28 free fermions in a polyomino of 15 squares

· · A B C D
E F G H I ·
J K L · · ·
M N O · · ·

A to O are unit squares. Spinless fermions fill the lowest 28 levels λₙ of the continuum −∇² in their union, which has hard walls. Bound each level and the total energy. Do these levels obey Pólya's conjecture?

Bounds are rounded outwards (lower ones down, upper ones up), and the levels' ratios to Pólya's bound are rounded down. Gaps and percentages come from the printed bounds.

With area 15, the Li–Yau bound on the sum is 2π×28²/15 ≥ 328.4. Cutting the region into rectangles, and freeing each side that isn't entirely wall, lowers every level. A rectangle's levels are π² times the sum of (half-waves/length)² along x and y:

piece | size | hard on | levels/π²
A | 1×1 | left, top | (1/2)² + (1/2)² = 1/2; (1/2)² + (3/2)² = 5/2; (3/2)² + (1/2)² = 5/2; too high: (3/2)² + (3/2)² = 9/2
BCHI | 2×2 | bottom, top | 0 + (1/2)² = 1/4; (1/2)² + (1/2)² = 1/2; 0 + 1 = 1; (1/2)² + 1 = 5/4; 1 + (1/2)² = 5/4; 1 + 1 = 2; 0 + (3/2)² = 9/4; (1/2)² + (3/2)² = 5/2; (3/2)² + (1/2)² = 5/2; too high: 1 + (3/2)² = 13/4
D | 1×1 | right, bottom, top | (1/2)² + 1 = 5/4; too high: (3/2)² + 1 = 13/4
EFGJKLMNO | 3×3 | left, bottom | (1/6)² + (1/6)² = 1/18; (1/6)² + (1/2)² = 5/18; (1/2)² + (1/6)² = 5/18; (1/2)² + (1/2)² = 1/2; (1/6)² + (5/6)² = 13/18; (5/6)² + (1/6)² = 13/18; (1/2)² + (5/6)² = 17/18; (5/6)² + (1/2)² = 17/18; (1/6)² + (7/6)² = 25/18; (5/6)² + (5/6)² = 25/18; (7/6)² + (1/6)² = 25/18; (1/2)² + (7/6)² = 29/18; (7/6)² + (1/2)² = 29/18; (5/6)² + (7/6)² = 37/18; (7/6)² + (5/6)² = 37/18; (1/6)² + (3/2)² = 41/18; (3/2)² + (1/6)² = 41/18; (1/2)² + (3/2)² = 5/2; (3/2)² + (1/2)² = 5/2; too high: (7/6)² + (7/6)² = 49/18

Hard partitions raise every level:

piece | size | levels/π²
A, D | 1×1 | 1 + 1 = 2; too high: 1 + 2² = 5
BCHI | 2×2 | (1/2)² + (1/2)² = 1/2; (1/2)² + 1 = 5/4; 1 + (1/2)² = 5/4; 1 + 1 = 2; (1/2)² + (3/2)² = 5/2; (3/2)² + (1/2)² = 5/2; 1 + (3/2)² = 13/4; (3/2)² + 1 = 13/4; too high: (1/2)² + 2² = 17/4
EFGJKLMNO | 3×3 | (1/3)² + (1/3)² = 2/9; (1/3)² + (2/3)² = 5/9; (2/3)² + (1/3)² = 5/9; (2/3)² + (2/3)² = 8/9; (1/3)² + 1 = 10/9; 1 + (1/3)² = 10/9; (2/3)² + 1 = 13/9; 1 + (2/3)² = 13/9; (1/3)² + (4/3)² = 17/9; (4/3)² + (1/3)² = 17/9; 1 + 1 = 2; (2/3)² + (4/3)² = 20/9; (4/3)² + (2/3)² = 20/9; 1 + (4/3)² = 25/9; (4/3)² + 1 = 25/9; (1/3)² + (5/3)² = 26/9; (5/3)² + (1/3)² = 26/9; (2/3)² + (5/3)² = 29/9; (5/3)² + (2/3)² = 29/9; too high: (4/3)² + (4/3)² = 32/9

Crouzeix–Raviart levels μₙ on triangles of diameter at most h give 1/λₙ ≤ 1/μₙ + (0.1893h)² (Liu). This proves λ₃₁ ≥ 32.6, which lets the Lehmann–Goerisch method turn 30 piecewise polynomial Ritz functions into lower bounds. Level by level, there are four lower bounds and two upper ones:

n | ≥ cut | ≥ enclosing 6×4 box | ≥ Liu | ≥ Lehmann | ≤ Ritz | ≤ partitioned
1 | 0.54 | 0.89 | 2.09 | 2.09880 | 2.09881 | 2.20
2 | 2.46 | 1.71 | 3.31 | 3.32533 | 3.32535 | 4.94
3 | 2.74 | 2.74 | 5.04 | 5.06329 | 5.06331 | 5.49
4 | 2.74 | 3.08 | 5.46 | 5.47699 | 5.47700 | 5.49
5 | 4.93 | 3.56 | 6.58 | 6.60651 | 6.60653 | 8.78
6 | 4.93 | 4.93 | 8.68 | 8.72270 | 8.72272 | 10.97
7 | 4.93 | 5.00 | 10.30 | 10.37020 | 10.37022 | 10.97
8 | 7.12 | 5.82 | 10.41 | 10.46790 | 10.46791 | 12.34
9 | 7.12 | 6.64 | 10.88 | 10.94708 | 10.94710 | 12.34
10 | 9.32 | 6.85 | 11.98 | 12.05081 | 12.05082 | 14.26
11 | 9.32 | 7.47 | 13.21 | 13.30288 | 13.30291 | 14.26
12 | 9.86 | 8.01 | 14.13 | 14.21184 | 14.21186 | 18.65
13 | 12.33 | 9.32 | 14.24 | 14.32791 | 14.32793 | 18.65
14 | 12.33 | 9.93 | 16.66 | 16.77566 | 16.77569 | 19.74
15 | 12.33 | 10.14 | 17.92 | 18.10911 | 18.10917 | 19.74
16 | 13.70 | 10.48 | 18.62 | 18.78436 | 18.78439 | 19.74
17 | 13.70 | 10.96 | 19.55 | 19.72897 | 19.72902 | 19.74
18 | 13.70 | 12.33 | 19.60 | 19.73920 | 19.73921 | 21.94
19 | 15.90 | 12.33 | 20.87 | 21.05633 | 21.05638 | 21.94
20 | 15.90 | 12.40 | 21.33 | 21.54161 | 21.54172 | 24.68
21 | 19.73 | 14.05 | 22.92 | 23.16369 | 23.16378 | 24.68
22 | 20.28 | 14.25 | 24.17 | 24.41435 | 24.41456 | 27.42
23 | 20.28 | 15.42 | 25.10 | 25.39123 | 25.39148 | 27.42
24 | 22.20 | 15.69 | 27.24 | 27.51439 | 27.51519 | 28.52
25 | 22.48 | 15.90 | 27.57 | 27.87753 | 27.87835 | 28.52
26 | 22.48 | 16.51 | 27.79 | 28.17444 | 28.17504 | 31.81
27 | 24.67 | 16.72 | 28.09 | 28.46428 | 28.46478 | 31.81
28 | 24.67 | 17.88 | 28.60 | 28.96031 | 28.96117 | 32.08

Below, bracketing sums the cut and partitioned columns, and the finer Liu row and the last row sum theirs. The other rows are separate runs. Rows with a polynomial degree use Lehmann–Goerisch and Ritz, on meshes that are plain or graded towards the re-entrant corners. Liu's totals are compared with the last upper bound.

method | size | total ≥ | total ≤ | gap/upper | time
bracketing | 4 and 4 pieces | 352 | 520 | 32% | –
Liu, h = 0.35 | 680 edges | 409.5 | – | 12% | 0.1 s
Liu, h = 0.088 | 11360 edges | 462.3 | – | 0.94% | 3.4 s
degree 2 | 201 functions | no bound, as Ritz value 30 is 33.16 | 486.2 | – | 30 ms
degree 3 | 481 functions | 461.3 | 467.9 | 1.4% | 80 ms
degree 3, graded | 787 functions | 463.3 | 467.5 | 0.90% | 0.1 s
degree 5, graded | 3141 functions | 466.6677 | 466.6724 | 0.0010% | 0.5 s

Pólya's λₙ ≥ 4πn/15 holds for all 28: in order, the levels are at least 2.50, 1.98, 2.01, 1.63, 1.57, 1.73, 1.76, 1.56, 1.45, 1.43, 1.44, 1.41, 1.31, 1.43, 1.44, 1.40, 1.38, 1.30, 1.32, 1.28, 1.31, 1.32, 1.31, 1.36, 1.33, 1.29, 1.25, 1.23 times as high. Summed, it would give 340.1, or 73% of the last upper bound.